Weighted clusters for the spin-1/2 XXZ model on the bond-decorated tungsten carbide net, Δ = 2

Spins 1/2 sit on the infinite tungsten carbide net with an extra site on every bond. Its 3D cell has eight sites (A1, A2, B1 to B6), and B5(0,1,1) is B5 shifted by (0,1,1) cells. Each cell's twelve bonds are equivalent, with J = 1: A1–B1, A1–B2, A1–B3, A1–B4, A1–B5(0,1,1), A1–B6(−1,0,0), A2–B1, A2–B2(0,0,−1), A2–B3(1,0,−1), A2–B4(0,−1,0), A2–B5, A2–B6.
H = Σ J (SˣᵢSˣⱼ + SʸᵢSʸⱼ + Δ SᶻᵢSᶻⱼ) counts each bond once, with Δ = 2 and ħ = 1. Bound the ground-state energy per site, e.

Bounds are rounded outwards (lower ones down, upper ones up), and a tiny safety margin can shift even round values. Unless stated otherwise, gaps and percentages come from the printed numbers.

Let t be the mean of ⟨SˣSˣ + SʸSʸ⟩ over the bonds and z that of ⟨SᶻSᶻ⟩ over the bonds. Then e = 1.5 t + 3z. One bond splits by its total Sᶻ, with levels −1, 0, 0.5. Term by term, e ≥ −(3/2) × 1 = −1.5000.

Any state bounds e from above. These repeat a unit along the given cell vectors, perhaps with commuting or disjoint gates on top, so that interval arithmetic can evaluate them on the infinite lattice.
optimized unit | repeated by | e ≤
eight unentangled spins | (1,0,0) (0,1,0) (0,0,1) | −0.75 + 10⁻⁶
eight spins with 12 commuting gates exp(−iθSᶻSᶻ), one a bond, in local axes | (1,0,0) (0,1,0) (0,0,1) | −0.8093
one 16-site cluster | (1,1,−1) (1,0,0) (0,1,1) | −0.7907
one 16-site cluster joined by four 4-site gates | (1,1,−1) (1,0,0) (0,1,1) | −0.8103

For Anderson's cluster bound, spread one cell's total couplings, 12 for t and 24 for z, over the matching terms in a cluster, to make an operator W. Averaged over its symmetry copies, ⟨W⟩ = 8e in the ground state, so e ≥ λ/8 for its lowest eigenvalue λ. The weights can be tuned, and other terms added with weights that cancel over equivalent places, since neither changes that average. These are six of 50 clusters tried with tuned weights, each the best trade-off of bound and simplicity in its size range, except V, picked as a weaker contrast:
I, A1 with four of its six neighbours: A1, B3, B5(0,1,1), B4, B6(−1,0,0)
II, A1 with its six neighbours: A1, B1, B2, B3, B4, B6(−1,0,0), B5(0,1,1)
III, a bond with its six neighbours and one further site: A1, B1, B2, A2, A2(0,0,1), B4, B6(−1,0,0), B3, B5(0,1,1)
IV, A1 with its six neighbours and five further sites: A1, B1, B4, B6(−1,0,0), B2, B3, B5(0,1,1), A2, A2(−1,0,0), A2(0,1,0), A2(−1,0,1), A2(0,1,1)
V, a dodecagon: A1, B1, A2, B6, A1(1,0,0), B4(1,0,0), A2(1,1,0), B1(1,1,0), A1(1,1,0), B6(0,1,0), A2(0,1,0), B4
VI, A1 with its six neighbours and six further sites: A1, B1, B2, B3, B4, B6(−1,0,0), B5(0,1,1), A2, A2(−1,0,0), A2(0,1,0), A2(0,0,1), A2(−1,0,1), A2(0,1,1)

The table has certified lower bounds on e, with the number of free weights in brackets. The gap is from a row's best bound to the best trial state's energy, relative to that energy's magnitude, 0.8103.
cluster | sites | bonds | equal weights | tuned weights | added pair terms | added four-site terms | gap | seconds
I | 5 | 4 | −0.8636 | none free | none free | none free | 6.6% | <0.1
II | 7 | 6 | −0.8210 | none free | none free | none free | 1.3% | 0.1
III | 9 | 8 | −0.8834 | −0.8136 (4) | −0.8121 (10) | −0.8121 (71) | 0.22% | 1
IV | 12 | 11 | −0.9441 | −0.8113 (12) | −0.8109 (54) | not run | 0.074% | 6
V | 12 | 12 | −0.9326 | none free | none free | none free | 15% | 0.5
VI | 13 | 12 | −0.9431 | −0.8109 (2) | none free | not run | 0.074% | 2
On IV, tuned weights close 99% of the gap from −0.9441 and added pair terms 0.30%. The 9 sites of III beat the 12 of V by 0.1205.

Number the sites of III from 1 to 9. Each row's terms share its weight evenly.
for | terms | equal weight | mean in a ground state of that W | tuned weight
t | 1–2, 1–3 | 3 | −0.068 | 2.4
t | 1–6, 1–7, 1–8, 1–9 | 6 | −0.107 | 8.2
t | 2–4, 3–5 | 3 | −0.370 | 1.4
z | 1–2, 1–3 | 6 | −0.154 | 20.2
z | 1–6, 1–7, 1–8, 1–9 | 12 | −0.225 | 3.9
z | 2–4, 3–5 | 6 | −0.247 | −0.1
Equal weights let t be −0.370 on 2–4 but −0.068 on the equivalent 1–2. Tuning gives these two terms the weights 0.70 and 1.2, and both means become −0.085 in a mixture of the tuned W's lowest states. For total Sᶻ = 1/2, 3/2, 5/2, 7/2, 9/2, W's lowest levels are −6.2775, −6.5089, −6.5056, −6.4964, 6.0000. With these rounded weights, interval Cholesky factorization proves W ≥ −6.5090, so e ≥ −0.8137. The table's −0.8136 comes from a separate certificate, with the weights tuned to seven decimals.

That optimum still tells apart operators that the lattice makes equivalent. Added terms equalize the sets (a) and (b) in turn, each the best of up to four tried, using two of the six further free weights.
set | added terms | mean just before its turn | weight
(a) | Sᶻ₂Sᶻ₃ | 0.236 | −5.7
(a) | Sᶻ₆Sᶻ₉, Sᶻ₇Sᶻ₈ | 0.239 | 5.7
(b) | SˣSˣ + SʸSʸ on 2–3 | 0.009 | −1
(b) | SˣSˣ + SʸSʸ on 6–9, 7–8 | 0.014 | 1
The six earlier weights are now 4, 6.4, 1.6, 10.1, 14, −0.1. With this rounding, W ≥ −6.4985, so e ≥ −0.8124, a gain of 0.0013. With unrounded weights, the two steps bring 56% and 44% of the gain. The table's −0.8121 comes from a separate certificate, with all ten free weights tuned to seven decimals.

The best lower bound is the table's entry for IV with added pair terms, whose certificate isn't printed. So −0.8109 ≤ e ≤ −0.8103. Quantum Monte Carlo on 1728 sites at temperature 1/40 gives an uncertified −0.8108 ± 0.0001.

Retuning cluster IV, without added terms, at other values of Δ gives these bounds, beside its uncertified means:
Δ | e ≥ | t | z
0.5 | −0.4595 | −0.28 | −0.05
1 | −0.5001 | −0.22 | −0.11
1.5 | −0.6435 | −0.11 | −0.22
2.5 | −0.9869 | −0.07 | −0.24
3 | −1.1663 | −0.05 | −0.24
4 | −1.5311 | −0.04 | −0.24
Used as a trial state at another Δ, the original ground state has energy e + (1.5 z)(Δ − 2), which can't be below that row's bound. Since e ≤ −0.8103, Δ = 2.5 gives z ≥ (−0.9869 + 0.8103)/0.75 ≥ −0.236 and Δ = 1.5 gives z ≤ (−0.6435 + 0.8103)/(−0.75) ≤ −0.222.